H at 2 bohr from a hard wall, m = 1: a lower bound from the local energy, built term by term

An electron is kept in z > 0 by a hard wall, and is at distance b from a nucleus B of charge 1, fixed on the z axis at z = 2. Its distance from B's mirror image A is a. E is the lowest level with angular momentum 1 about the z axis. In atomic units
  H = −∇²/2 + V, with V = −1/b.
A large variational calculation gives E ≈ −0.084642 (computed), and the continuum for this symmetry starts at 0. The task is to prove a lower bound without a basis set.

Use the prolate spheroidal coordinates λ = (a + b)/4 and μ = (a − b)/4, and let p = λ² − μ², so that λ ≥ 1, 0 ≤ μ ≤ 1 and V = −λ/(2p) − μ/(2p). The lowest state is unique and has no nodes beyond those that its symmetry forces, so it is χ times a function of λ and μ, where χ = x + iy. As ∇²χ = 0, ∇²(χf) = χΔf, where Δf = ∇²f + 2∇χ·∇f/χ. Then
  |∇λ|² = (λ² − 1)/(4p), |∇μ|² = (1 − μ²)/(4p), ∇λ·∇μ = 0, Δλ = λ/p, Δμ = −μ/p.

The local energy of φ = χ exp(−S) is
  W = Hφ/φ = V + ΔS/2 − |∇S|²/2.
For any state ψ of this form, integration by parts gives ⟨ψ|H − W|ψ⟩ = ∫|∇ψ − ψ∇φ/φ|²/2 ≥ 0, so E ≥ inf W (Barta's inequality). Here S must be finite inside the region. It may have cusps, but no kink across a surface, which would add a delta function to W. W is concave in the coefficients of S, so optimizing them is a convex problem with one constraint for each configuration, and only a few constraints are active. Adding a multiple of f to S changes W at the rate Δf/2 − ∇S·∇f. It can raise the best bound by at most its coefficient times the sum of these rates, weighted by the active constraints' Lagrange multipliers. Limits are for ε → 0⁺. Where W diverges, the constraint is that its leading coefficient is not negative, and the rates are those of that coefficient. The rates use the printed coefficients. Multipliers and optimized values are only computed. The multipliers add up to 1, apart from those where W diverges, and negligible ones are left out. “Proved” means that W ≥ the bound, with its denominators cleared, was verified rigorously for all configurations by Bernstein subdivision. Proved bounds are rounded down, and the gaps and their percentages come from the bounds and E as printed.

Start with S = αλ + βμ + γ ln(λμ), for which
  W = −γ(λ² − 1)/(8λ²p) − γ(1 − μ²)/(8μ²p) + (α − 1)λ/(2p) − (β + 1)μ/(2p) − (γ/λ + α)²(λ² − 1)/(8p) − (1 − μ²)(γ/μ + β)²/(8p).
With γ = −0.03, β = −1.1 and α = 1, E ≥ −0.126 is proved, which leaves a gap of 0.041 to the computed E.
At the optimum, the active constraints are:
  (1) λ = 1/ε + 1, μ = 1 (far away, on the axis): W → −α²/8, multiplier 0.72
  (2) λ = 1, μ = 0.45 (between A and B, 1.1 from B): multiplier 0.28
Constraint (1) lies on λ = 1/ε + 1, where
  W → −α²/8.

Each new term comes from a scan of simple ones, with constants sized from the variational wave function. Every candidate in turn is added, with all the coefficients roughly optimized, and one is picked by how much of the gap it closes, with a penalty for a long Δf. The other candidates shown are sampled afterwards, favouring those that gain, but leaving out any that beat it or nearly tie. Pairs of the candidates shown are tried too, though some may be skipped. A pair is kept only if it looks clearly better than those tried that include the term picked and have no tiny coefficient. The search also tries dropping a term that it added earlier, or changing any constant in it. These tries are reported only when they are adopted.

Round 1. About 50 candidates are tried for a term δf, including these:
  f = ln(3 − μ²), Δf = (2(5μ² − 1)/(3 − μ²) + 4(μ⁴ − μ²)/(3 − μ²)²)/(4p).
  f = ln(λ), Δf = (1/λ² + 3)/(4p).
  f = ln(λ² + μ²), Δf = (2 + 3λ² + 3μ²)/(2(λ² + μ²)²).
  f = ln(1 + λ − μ), Δf = (4(λ + μ)/(1 + λ − μ) + (μ² − λ²)/(1 + λ − μ)²)/(4p).
  f = μ²/(1 + μ²), Δf = (1 − 8μ² − μ⁴)/(2(1 + μ²)³(λ² − μ²)).
  f = λμ, Δf = 0.
  f = 1/(2 − μ), Δf = (2(1 − μ²)/(2 − μ)³ − 4μ/(2 − μ)²)/(4p).
With all the coefficients optimized again:
  f | rates at (1), (2) | weighted sum | best δ | bound
  ln(3 − μ²) | 0, −0.11 | −0.031 | −0.23 | −0.121
  ln(λ) | 0, 0.63 | 0.18 | 0.60 | −0.089
  ln(λ² + μ²) | 0, 1.2 | 0.34 | 0.19 | −0.103
  ln(1 + λ − μ) | 0, 0.35 | 0.098 | 0.62 | −0.107
  μ²/(1 + μ²) | 0, 0.062 | 0.017 | 2.4 | −0.114
  λμ | −0.25, 0.29 | −0.099 | no gain (meaning under about 1% of what is left to gain)
  1/(2 − μ) | 0, 0.071 | 0.020 | 0.20 | −0.122
Keep ln(λ), so that S = αλ + βμ + γ ln(λμ) + δ ln(λ).
With δ = 0.6, γ = −0.82, β = −0.592 and α = 0.81, E ≥ −0.0886 is proved, which leaves a gap of 0.0040.
At the optimum, the active constraints are:
  (1) λ = 3.29, μ = 0.34 (5.9 from B): multiplier 0.57
  (2) λ = 3.26, μ = 1 (on the axis, 4.5 from B): multiplier 0.42
  (3) λ = 1, μ = 0.34 (between A and B, 1.3 from B): multiplier 0.01
  (4) λ = 1 + ε, μ = 1 (at B): εW → α/4 − β/4 + δ/4 − 1/2, multiplier 0.04
Constraint (2) lies on μ = 1, where
  W = −(γ + δ)/(8λ²) − (β − δ + 1)/(2(λ² − 1)) + (α − 1)λ/(2(λ² − 1)) − (γ/λ + δ/λ + α)²/8.

Round 2. About 45 candidates are tried for a term ηf, including these:
  f = 1/(1.5 + μ), Δf = (4μ/(1.5 + μ)² + 2(1 − μ²)/(1.5 + μ)³)/(4p).
  f = ln(1.5 + μ), Δf = ((μ² − 1)/(1.5 + μ)² − 4μ/(1.5 + μ))/(4p).
  f = 1/(2 − μ).
  f = ln(10 + λ − μ), Δf = (4(λ + μ)/(10 + λ − μ) + (μ² − λ²)/(10 + λ − μ)²)/(4p).
  f = 1/(3 + μ), Δf = (4μ/(3 + μ)² + 2(1 − μ²)/(3 + μ)³)/(4p).
With all the coefficients optimized again:
  f | rates at (1), (2), (3), (4) | weighted sum | best η | bound
  1/(1.5 + μ) | −0.0103, 0.00831, −0.125, 0.04 | −0.0020 | −1.6 | −0.0856
  ln(1.5 + μ) | 0.022, −0.021, 0.27, −0.1 | 0.0024 | 1.4 | −0.0857
  1/(2 − μ) | 0.021, −0.052, 0.26, −0.25 | −0.017 | −0.25 | −0.0865
  ln(10 + λ − μ) | −0.0056, 0.0021, −0.00048, 0.05 | −0.00031 | no gain
  1/(3 + μ) | −0.0036, 0.0032, −0.043, 0.016 | −0.00050 | −7.4 | −0.0857
Keep 1/(1.5 + μ), so that S = αλ + βμ + γ ln(λμ) + δ ln(λ) + η/(1.5 + μ).
With η = −1.63, δ = 0.754, γ = −1, β = −0.717 and α = 0.79, E ≥ −0.08558 is proved, which leaves a gap of 0.00094.
At the optimum, the active constraints are:
  (1) λ = 3.36, μ = 0.46 (5.8 from B): multiplier 0.88
  (2) λ = 3.4, μ = 1 (on the axis, 4.8 from B): multiplier 0.12
  (3) λ = 1, μ = ε (at the wall, between A and B, 2.0 from B): ε²W → −γ²/8 − γ/8, multiplier 0.1
  (4) λ = 1 + ε, μ = 1 (at B): εW → α/4 − β/4 + δ/4 + η/25 − 1/2, multiplier 0.059

Round 3. About 40 candidates are tried for a term ζf, including these:
  f = 1/(2 − μ).
  f = 1/λ, Δf = −(1/λ³ + 1/λ)/(2p).
  f = 1/λ², Δf = −(3/λ⁴ + 1/λ²)/(2p).
  f = μ²/(10 + λ), Δf = (2(1 − 5μ²)/(10 + λ) − 4λμ²/(10 + λ)² + 2μ²(λ² − 1)/(10 + λ)³)/(4p).
With all the coefficients optimized again:
  f | rates at (1), (2), (3), (4) | weighted sum | best ζ | bound
  1/(2 − μ) | 0.015, −0.047, 0, −0.25 | −0.0072 | −0.011 | −0.08550
  1/λ | 0.0074, 0.0080, 0, −0.25 | −0.0073 | −0.14 | −0.08474
  1/λ² | 0.0062, 0.0066, 0, −0.5 | −0.023 | −0.059 | −0.08481
  μ²/(10 + λ) | 0.0030, −0.0069, 0, −0.048 | −0.0010 | −0.12 | −0.08554
Keep 1/λ, so that S = αλ + βμ + γ ln(λμ) + δ ln(λ) + η/(1.5 + μ) + ζ/λ.
With ζ = −0.14, η = −1.63, δ = 0.598, γ = −1, β = −0.7163 and α = 0.8198, E ≥ −0.084741 is proved, which leaves a gap of 0.000099.
At the optimum, the active constraints are:
  (1) λ = 4.03, μ = 0.46 (7.1 from B): multiplier 0.42
  (2) λ = 4, μ = 1 (on the axis, 6.0 from B): multiplier 0.38
  (3) λ = 1.78, μ = 0.46 (2.6 from B): multiplier 0.16
  (4) λ = 1.8, μ = 1 (on the axis, 1.6 from B): multiplier 0.04
  (5) λ = 1, μ = ε (at the wall, between A and B, 2.0 from B): ε²W → −γ²/8 − γ/8, multiplier 0.11

Round 4. About 35 candidates are tried for a term κf, including these:
  f = μ³, Δf = 3(μ − 3μ³)/(2p).
  f = ln(10 + λ − μ).
  f = μ⁶, Δf = 3(5μ⁴ − 9μ⁶)/(2p).
  f = 1/(2 − μ).
  f = λμ², Δf = (λ − 3λμ²)/(2p).
With all the coefficients optimized again:
  f | rates at (1), (2), (3), (4), (5) | weighted sum | best κ | bound
  μ³ | 0.027, −0.1, 0.15, −0.67, 0 | −0.029 | −0.0024 | −0.084676
  ln(10 + λ − μ) | −0.00536, −0.00192, 0.00763, 0.0420, 0 | −0.00008 | no gain
  μ⁶ | 0.010, −0.2, 0.055, −1.3, 0 | −0.12 | −0.00073 | −0.084689
  1/(2 − μ) | 0.010, −0.033, 0.055, −0.22, 0 | −0.0083 | −0.010 | −0.084680
  λμ² | 0.099, −0.32, 0.30, −0.56, 0 | −0.054 | no gain
Keep μ³, so that S = αλ + βμ + γ ln(λμ) + δ ln(λ) + η/(1.5 + μ) + ζ/λ + κμ³.
With κ = −0.0024, ζ = −0.14, η = −1.572, δ = 0.597, γ = −0.99984, β = −0.70116 and α = 0.8195, E ≥ −0.084677 is proved, which leaves a gap of 0.000035.
At the optimum, the active constraints are:
  (1) λ = 4, μ = 0.8 (6.4 from B): multiplier 0.75992
  (2) λ = 1.78, μ = 0.43 (2.7 from B): multiplier 0.14
  (3) λ = 1.78, μ = 0.81 (1.9 from B): multiplier 0.06
  (4) λ = 4, μ = 0.09 (7.8 from B): multiplier 0.02
  (5) λ = 4.02, μ = 0.43 (7.2 from B): multiplier 0.02
  (6) λ = 2, μ = 0.1 (3.8 from B): multiplier 0.00008

Round 5. About 30 candidates are tried for a term νf, including these:
  f = ln(20 + λ² − μ²), Δf = (4(λ² − μ² − λ⁴ + μ⁴)/(20 + λ² − μ²)² − 2(2 − 5λ² − 5μ²)/(20 + λ² − μ²))/(4p).
  f = 1/λ².
  f = ln(2 + λ + μ), Δf = (4(λ − μ)/(2 + λ + μ) + (μ² − λ²)/(2 + λ + μ)²)/(4p).
  f = μ⁴/λ², Δf = 3(2μ²/λ² − μ⁴/λ⁴ − 5μ⁴/λ²)/(2p).
With all the coefficients optimized again:
  f | rates at (1), (2), (3), (4), (5), (6) | weighted sum | best ν | bound
  ln(20 + λ² − μ²) | −0.0095, 0.027, 0.047, −0.011, −0.011, 0.019 | −0.0011 | −0.012 | −0.084672
  1/λ² | 0.0043, −0.010, −0.012, 0.0042, 0.0042, 0.0033 | 0.0013 | 0.025 | −0.084648
  ln(2 + λ + μ) | −0.012, 0.061, 0.018, 0.017, −0.0072, 0.17 | 0.00071 | no gain
  μ⁴/λ² | 0.0011, 0.034, −0.033, 0.000078, 0.0014, 0.0015 | 0.0036 | no gain
Keep 1/λ², so that S = αλ + βμ + γ ln(λμ) + δ ln(λ) + η/(1.5 + μ) + ζ/λ + κμ³ + ν/λ².
With ν = 0.0246, κ = −0.0024, ζ = −0.1955, η = −1.571, δ = 0.5748, γ = −0.999806, β = −0.70097 and α = 0.822317, E ≥ −0.0846479 is proved, which leaves a gap of 0.0000059.

In all, S = 0.822317λ − 0.70097μ − 0.999806 ln(λμ) + 0.5748 ln(λ) − 1.571/(1.5 + μ) − 0.1955/λ − 0.0024μ³ + 0.0246/λ²
gives E ≥ −0.0846479. The gap is 0.014% of the first one, and 0.0070% of the binding energy. Optimized, all the terms give −0.0846477, and leaving out one that was added earlier would give:
  without ln(λ): −0.0894
  without 1/(1.5 + μ): −0.08554
  without 1/λ: −0.084750
  without μ³: −0.084709